Two strictly correlated electrons in a dot of 16 squares

In the continuous plane, the density ρ is constant on unit squares, listed with their lowest corners: A (1,0) 0.2, B (2,0) 0.15, C (2,1) 0.15, D (1,2) 0.15, E (2,2) 0.15, F (3,2) 0.1, G (4,2) 0.1, H (0,3) 0.2, J (1,3) 0.15, K (2,3) 0.1, L (1,4) 0.15, M (2,4) 0.1, P (3,4) 0.1, Q (4,4) 0.05, R (5,4) 0.05, Y (1,5) 0.1. Pairs at distance d repel with w = 1/d. V is the least mean repulsion of any plan, a joint distribution of the 2 positions with density ρ.

Bounds on V are rounded outwards (lower ones down, upper ones up). Gaps come from the printed numbers.

With ∫rρ = (4.5, 5.8) and ∫r²ρ ≈ 34.333, the mean d² of a pair is at most 2(34.333 − 53.89/2) ≈ 14.78, which would need a fixed centre of mass. As w is falling and convex in d², V ≥ 0.260.

A plan on cell centres becomes a continuous one, with the same distances, when all particles slide together across their cells. This one gives V ≤ 0.302:
probability | cells | d² | repulsion, rounded
0.1 | AK | 10 | 0.316
0.1 | AM | 17 | 0.243
0.15 | BJ | 10 | 0.316
0.15 | CL | 10 | 0.316
0.1 | DP | 8 | 0.354
0.05 | DQ | 13 | 0.277
0.05 | ER | 13 | 0.277
0.1 | EY | 10 | 0.316
0.1 | FH | 10 | 0.316
0.1 | GH | 17 | 0.243

For a lower bound, take any plan and round each coordinate up or down at random, independently and without bias, to a mesh of spacing h. That adds a variance of h²/6 on average, so if w″ ≤ κ the repulsion rises by at most κh²/6 for each pair and axis, or κh²/3 in all. Lowering 1/d to (3c² − d²)/(2c³) for d < c makes κ = 2/c³. Whatever the plan, each cell's weight goes equally to its corners, giving node occupations m. So for any potential u on the nodes, the rounded plan costs at least the mesh bound, Σmu + min(repulsion − Σu), minimized over all their configurations. For h = 1 and c = 3.4, with an optimal u rounded:
y = 0, x = 1, 2, 3: m = 0.05, 0.0875, 0.0375; u = 0.057, 0.068, 0.061
y = 1, x = 1, 2, 3: m = 0.05, 0.125, 0.075; u = 0.111, 0.13, 0.114
y = 2, x = 1, 2, 3, 4, 5: m = 0.0375, 0.1125, 0.1, 0.05, 0.025; u = 0.152, 0.194, 0.168, 0.114, 0.057
y = 3, x = 0, 1, 2, 3, 4, 5: m = 0.05, 0.125, 0.1375, 0.0875, 0.05, 0.025; u = 0.116, 0.179, 0.218, 0.205, 0.128, 0.065
y = 4, x = 0, 1, 2, 3, 4, 5, 6: m = 0.05, 0.125, 0.125, 0.075, 0.0375, 0.025, 0.0125; u = 0.103, 0.157, 0.176, 0.161, 0.119, 0.057, 0.011
y = 5, x = 1, 2, 3, 4, 5, 6: m = 0.0625, 0.0875, 0.05, 0.0375, 0.025, 0.0125; u = 0.103, 0.114, 0.107, 0.077, 0.036, 0
y = 6, x = 1, 2: m = 0.025, 0.025; u = 0.043, 0.05
Rounded down, Σmu is 0.2697 and the minimum is 0.0051, with particles at (2, 3) and (2, 3).

Finer meshes, with upper bounds from sliding plans across cells of side h (the best of which stands for V in gap/V), give
h | nodes | c | mesh bound | κh²/3, rounded up | V ≥ | V ≤ | gap/V | time
1 | 32 | 3.4 | 0.274 | 0.017 | 0.257 | 0.302 | 16% | 0.01 s
1/2 | 95 | 3.3 | 0.2828 | 0.0047 | 0.2781 | 0.2926 | 5.0% | 0.02 s
1/3 | 190 | 3.2 | 0.2852 | 0.0023 | 0.2829 | 0.2910 | 2.8% | 0.05 s
1/4 | 317 | 3.1 | 0.2867 | 0.0014 | 0.2853 | 0.2904 | 1.8% | 0.1 s
1/6 | 667 | 3.1 | 0.2870 | 0.0007 | 0.2863 | 0.2899 | 1.2% | 0.7 s
1/8 | 1145 | 3 | 0.28813 | 0.00039 | 0.28774 | 0.28969 | 0.67% | 2 s

Averages over the finest plan (uncertified):
one electron in | its partner's position | distance
A, around (1.5, 0.5) | (2.6, 3.9) | 3.6
B, around (2.5, 0.5) | (1.7, 3.9) | 3.5
C, around (2.5, 1.5) | (1.6, 4.7) | 3.4
D, around (1.5, 2.5) | (4.2, 4.5) | 3.5
E, around (2.5, 2.5) | (1.5, 4.7) | 3.3
F, around (3.5, 2.5) | (0.5, 3.5) | 3.2
G, around (4.5, 2.5) | (1.0, 3.3) | 3.6
H, around (0.5, 3.5) | (3.5, 2.5) | 3.2
J, around (1.5, 3.5) | (3.4, 1.2) | 3.6
K, around (2.5, 3.5) | (1.4, 0.4) | 3.4
L, around (1.5, 4.5) | (2.5, 1.2) | 3.5
M, around (2.5, 4.5) | (1.8, 0.9) | 3.7
P, around (3.5, 4.5) | (1.4, 1.9) | 3.4
Q, around (4.5, 4.5) | (1.5, 2.6) | 3.6
R, around (5.5, 4.5) | (1.9, 2.9) | 4.0
Y, around (1.5, 5.5) | (2.4, 2.3) | 3.4